Free energy of a spin-1/2 Heisenberg cluster on a ring of 8

Quantum spins a, b, c, d, e, f, g, h of size 1/2 have H = ΣJ S·S′ = a·b + a·h + b·c + c·d + d·e + e·f + f·g + g·h. With ħ and Boltzmann's constant 1, bound F = −T ln Z at T = 1/2.

Bounds are rounded outwards (lower ones down, upper ones up), and the gaps between them come from the printed numbers.

There are 2⁸ = 256 states. With X = S(S + 1) = 3/4, the means mₙ of Hⁿ over them are m₁ = 0, m₂ = ΣJ²XX′/3 = (8×(3/4)²)/3 = 3/2 and, with no triangles, m₃ = −ΣJ³XX′/6 = −(8×(3/4)²)/6 = −3/4. Exact integer traces give the next ones as 93/16, −135/16, 2313/64, −10941/128.

Adding angular momenta, b·(a + c) ≥ −1, h·(a + g) ≥ −1, d·(c + e) ≥ −1 and f·(e + g) ≥ −1, so H ≥ −4. Parallel spins give the ceiling 2.

Z/256 is the mean over the spectrum of φ(x) = exp(−2x), whose derivatives alternate in sign. A Gauss, Radau or Lobatto rule replaces the spectrum by a few weighted nodes with the same first K moments. It fixes none, one or both of those two ends as nodes, and the others are the roots of an orthogonal polynomial. By Hermite's remainder it overestimates Z if it has a node at −4, and otherwise underestimates it.
K = 2: Radau gives (3/35) φ(−4) + (32/35) φ(3/8) ≈ 255.51 + 0.43, so F ≥ −5.546.
   Radau gives (8/11) φ(−3/4) + (3/11) φ(2) ≈ 3.259 + 0.005, so F ≤ −3.364.
K = 3: Lobatto gives (7/190) φ(−4) + 0.7582 φ(−9/26) + (25/122) φ(2) ≈ 109.8 + 1.5 + 0.004, so F ≥ −5.129.
   Gauss, from the roots of 2x² + x − 3, gives (2/5) φ(−3/2) + (3/5) φ(1) ≈ 8.034 + 0.081, so F ≤ −3.819.
K = 4: Radau, from the roots of 200x² − 36x − 249, gives (51/3095) φ(−4) + 0.50186 φ(−1.029) + 0.48166 φ(1.209) ≈ 49.12 + 3.93 + 0.04, so F ≥ −4.759.
   Radau, from the roots of 56x² + 96x − 33, gives 0.22628 φ(−2.008) + 0.64056 φ(0.2935) + (51/383) φ(2) ≈ 12.55 + 0.36 + 0.002, so F ≤ −4.051.
K = 5: Lobatto, from the roots of 3832x² + 3620x − 3279, gives 0.0091153 φ(−4) + 0.3267 φ(−1.511) + 0.55675 φ(0.5663) + 0.10742 φ(2) ≈ 27.17 + 6.71 + 0.18 + 0.002, so F ≥ −4.537.
   Gauss, from the roots of 136x³ + 188x² − 433x − 180, gives 0.11798 φ(−2.4584) + 0.5424 φ(−0.3718) + 0.3396 φ(1.448) ≈ 16.11 + 1.14 + 0.02, so F ≤ −4.197.
K = 6: Radau, from the roots of x³ + 0.48612x² − 3.0225x − 0.20773, gives 0.0051543 φ(−4) + 0.1918 φ(−1.968) + 0.52332 φ(−0.06809) + 0.27976 φ(1.550) ≈ 15.36 + 9.82 + 0.60 + 0.01, so F ≥ −4.398.
   Radau, from the roots of 12704x³ + 34200x² − 11924x − 26619, gives 0.069701 φ(−2.7568) + 0.4229 φ(−0.8400) + 0.4268 φ(0.9048) + 0.08062 φ(2) ≈ 17.29 + 2.27 + 0.07 + 0.001, so F ≤ −4.261.

Twenty traces took 0.03 s. Gaps are relative to −T ln 256 − F, which is 1.54 at the last row's midpoint, and some odd K are skipped.
K | F ≥ | F ≤ | gap
6 | −4.398 | −4.261 | 8.9%
7 | −4.343 | −4.292 | 3.3%
8 | −4.322 | −4.305 | 1.1%
9 | −4.3139 | −4.3093 | 0.30%
10 | −4.3119 | −4.3106 | 0.084%
12 | −4.311062 | −4.311000 | 0.0040%
14 | −4.3110229 | −4.3110204 | 0.00016%
15 | −4.31102132 | −4.31102096 | 2.3×10⁻⁵%
For the lower bound at K = 6, the bond-by-bond floor −6 gives −4.827, and the floor −3.66 from a certified diagonalization gives −4.360.

The susceptibility has χT = tr M²e^(−H/T)/Z, with M = ΣSᶻ. The same rules bound that trace, on the spectrum weighted by M², and it is divided by the opposite bound on Z. The mean of M² over all states is ΣX/3 = 2, that of M²H is (2/9)ΣJXX′ = 1, and higher powers of H give 3, 5/2, 37/4, 6. With K = 12:
T | F ≥ | F ≤ | χT ≥ | χT ≤
2 | −11.491 | −11.490 | 1.511 | 1.512
1 | −6.364 | −6.363 | 1.092 | 1.093
1/2 | −4.312 | −4.311 | 0.572 | 0.573
1/4 | −3.755 | −3.744 | 0.19 | 0.22
1/8 | −3.76 | −3.62 | 0.01 | 0.27